Spin conditions in density-matrix bounds: WH, (7e, 7o)

The bond length is set to 1.72 Å. H is the Coulomb Hamiltonian of 7 electrons in the 7 natural orbitals of a CASSCF/def2-SVP (core potential on W) solution, averaged equally over ⁶A₁ and ⁴A₂, with 4 inner orbitals (2 a₁, 1 b₁, 1 b₂) kept full. This finite model is defined by its integrals in double precision, and its lower bounds say nothing about the continuum.

Orbitals (C2v labels; main atomic weights):
1 (a₁): σ; H 1s 65%, W 5d 21%
2 (a₁): σ on W; W 6s 63%, W 5d 36%
3 (b₁), 4 (b₂): W 5dπ
5 (a₁), 6 (a₂): W 5dδ
7 (a₁): σ*; W 5d 37%, H 1s 34%

The determinant Φ with occupations |2111110⟩ and unpaired spins up lies at −66.8989 hartree. E is H's lowest sextet eigenvalue, in millihartree (mEh) from there, and −E will be called the correlation energy. How much does each way of imposing the spin tighten the lower bound, and can the bounds order the sextet and the quartet of this H?

Energy bounds are rounded outwards (lower ones down, upper ones up). The gaps and percentages that follow come from the printed numbers, and are rounded up where marked ≤.

⟨H⟩ is linear in the one- and two-electron density matrices (the moments), so its minimum under conditions that every state obeys is a lower bound, here certified in interval arithmetic. The minimizing moments are called the optimum. With annihilators a, occupations n = a†a and their total N, ⟨B†B⟩ ≥ 0 for any linear combination B of monomials aa (D), a†a† (Q) or a†a (G). For aaa (T1) or a†aa (T2), the three-electron terms cancel in ⟨B†B + BB†⟩ ≥ 0. T2′ is ⟨B†B + CC†⟩ ≥ 0, where C is of type a†aa and B adds single annihilators to it.

Full CI (18 ⁶A₁ functions) gives a state Ψ with the leading weights |2111110⟩ 0.973, |0111112⟩ 0.016, |1111111⟩ 0.0079, |1011112⟩ 0.0015, |0211111⟩ 0.00067 and occupations 1.956, 0.999, 1.000, 1.000, 1.000, 1.000, 0.044. Ψ proves E ≤ −22.145 and is numerically exact, so a lower bound's gap to that is its own slack. The lowest doublet (²A₁, led by |2111110⟩ 0.263, |2220100⟩ 0.209) is at most 71.9, the lowest quartet (⁴A₂, led by |2211100⟩ 0.832, |2011120⟩ 0.079) is at most 27.478 and the lowest octet (⁸A₁, led by |1111111⟩ 1.00) is at most 291.1.

With only ⟨X(N − 7)⟩ = 0, for X = 1 or a†a, every spin is admitted. ⟨X(S_z − 5/2)⟩ = 0 admits every S ≥ 5/2. ⟨S²⟩ = 35/4 on spin-averaged moments admits mixtures, such as 7/12 quartet and 5/12 octet (7/12×15/4 + 5/12×63/4 = 35/4). Those trial states give 7/12×27.478 + 5/12×291.1 ≈ 137.3, which is above E, so this mixture does no harm. One can also fix ⟨S²⟩ together with any S_z of the sextet. In the top component, S_z = 5/2, which is Ψ's and has 6 ↑ and 1 ↓ electrons, ⟨S₋S₊⟩ = 35/4 − 5/2×7/2 = 0, so ⟨XS₊⟩ = 0 as well.

Lower bounds on E, with gaps over the correlation energy (– was not run):
imposed | moments | DQG | DQG+T1 | DQG+T1+T2′ | seconds | ⟨S²⟩ at DQG
no spin | 215 | −24.72 (12%) | −22.563 (1.9%) | −22.152 (0.032%) | 0.2/0.4/1.8 | 8.71
S², averaged | 215 | −24.70 (12%) | −22.296 (0.68%) | −22.152 (0.032%) | 0.2/0.4/1.9 | 8.75
S_z = 5/2 alone | 513 | −22.146 (≤ 0.0046%) | −22.146 (≤ 0.0046%) | – | 0.7/1 | 8.75
S², S_z = 1/2 | 513 | −24.42 (10%) | −22.289 (0.65%) | – | 0.4/0.9 | 8.75
S², S_z = 3/2 | 513 | −23.713 (7.1%) | −22.221 (0.34%) | – | 0.5/0.8 | 8.75
S², S_z = 5/2, S₊ | 513 | −22.146 (≤ 0.0046%) | −22.146 (≤ 0.0046%) | −22.146 (≤ 0.0046%) | 0.4/0.6/3.1 | 8.75

The top component closes 99.96% of the averaged DQG gap. In a true sextet, the projection theorem gives that component's n↑, n↓ = n/2 ± 2/7 ⟨s·S⟩ for an orbital with occupation n and spin s. At the DQG optima (uncertified):
orbital | n↑, n↓ in Ψ | top component | averaged n | averaged ⟨s·S⟩ | implied n↑, n↓
1 | 0.981, 0.975 | 0.981, 0.975 | 1.948 | 0.024 | 0.981, 0.967
2 | 0.998, 0.001 | 0.998, 0.001 | 1.009 | 1.707 | 0.992, 0.017
3 | 0.999, 0.001 | 0.999, 0.001 | 0.998 | 1.753 | 1.000, −0.002
4 | 0.999, 0.001 | 0.999, 0.001 | 0.998 | 1.753 | 1.000, −0.002
5 | 1.000, 0.000 | 1.000, 0.000 | 0.998 | 1.750 | 0.999, −0.001
6 | 1.000, 0.000 | 1.000, 0.000 | 0.998 | 1.754 | 1.000, −0.002
7 | 0.023, 0.022 | 0.023, 0.022 | 0.051 | 0.010 | 0.028, 0.023
No sextet has n₃↓ = −0.002, n₄↓ = −0.002 or n₆↓ = −0.002.

With averaged moments, the DQG optimum violates T1, for example on orbitals 5 [W 5dδ] and 7 [σ*]. For B = a₇↑a₅↓a₅↑ (braces are anticommutators), {B†, B} = n₅↑n₅↓n₇↑ + (1−n₅↑)(1−n₅↓)(1−n₇↑) = 1 − n₅↑ − n₅↓ − n₇↑ + n₅↑n₅↓ + n₅↑n₇↑ + n₅↓n₇↑ has the rounded mean 0.000 in the averaged Ψ, but −0.006 in that optimum.

With averaged moments, the DQG optimum violates T2, for example on orbitals 1 [σ] and 5 [W 5dδ]. For B = a†₁↓a₅↓a₅↑, {B†, B} = (1−n₁↓)n₅↑n₅↓ + n₁↓(1−n₅↑)(1−n₅↓) = n₁↓ − n₁↓n₅↑ − n₁↓n₅↓ + n₅↑n₅↓ has the rounded mean 0.000 in the averaged Ψ, but −0.005 in that optimum.

The quartet is bounded with averaged moments and ⟨S²⟩ = 15/4. With the top component's bounds and the two trial energies, that encloses its height above the sextet.
conditions | quartet ≥ | at least | at most
DQG | 5.0 | 5.0 − (−22.145) = 27.145 | 27.478 − (−22.146) = 49.624
DQG+T1 | 15.76 | 15.76 − (−22.145) = 37.905 | 27.478 − (−22.146) = 49.624
DQG+T1+T2′ | 23.29 | 23.29 − (−22.145) = 45.435 | 27.478 − (−22.146) = 49.624
DQG proves that the sextet is the lower of the two in these orbitals, and the last rung pins the splitting to a width of 4.189, or 8.4% of the trial energies' difference.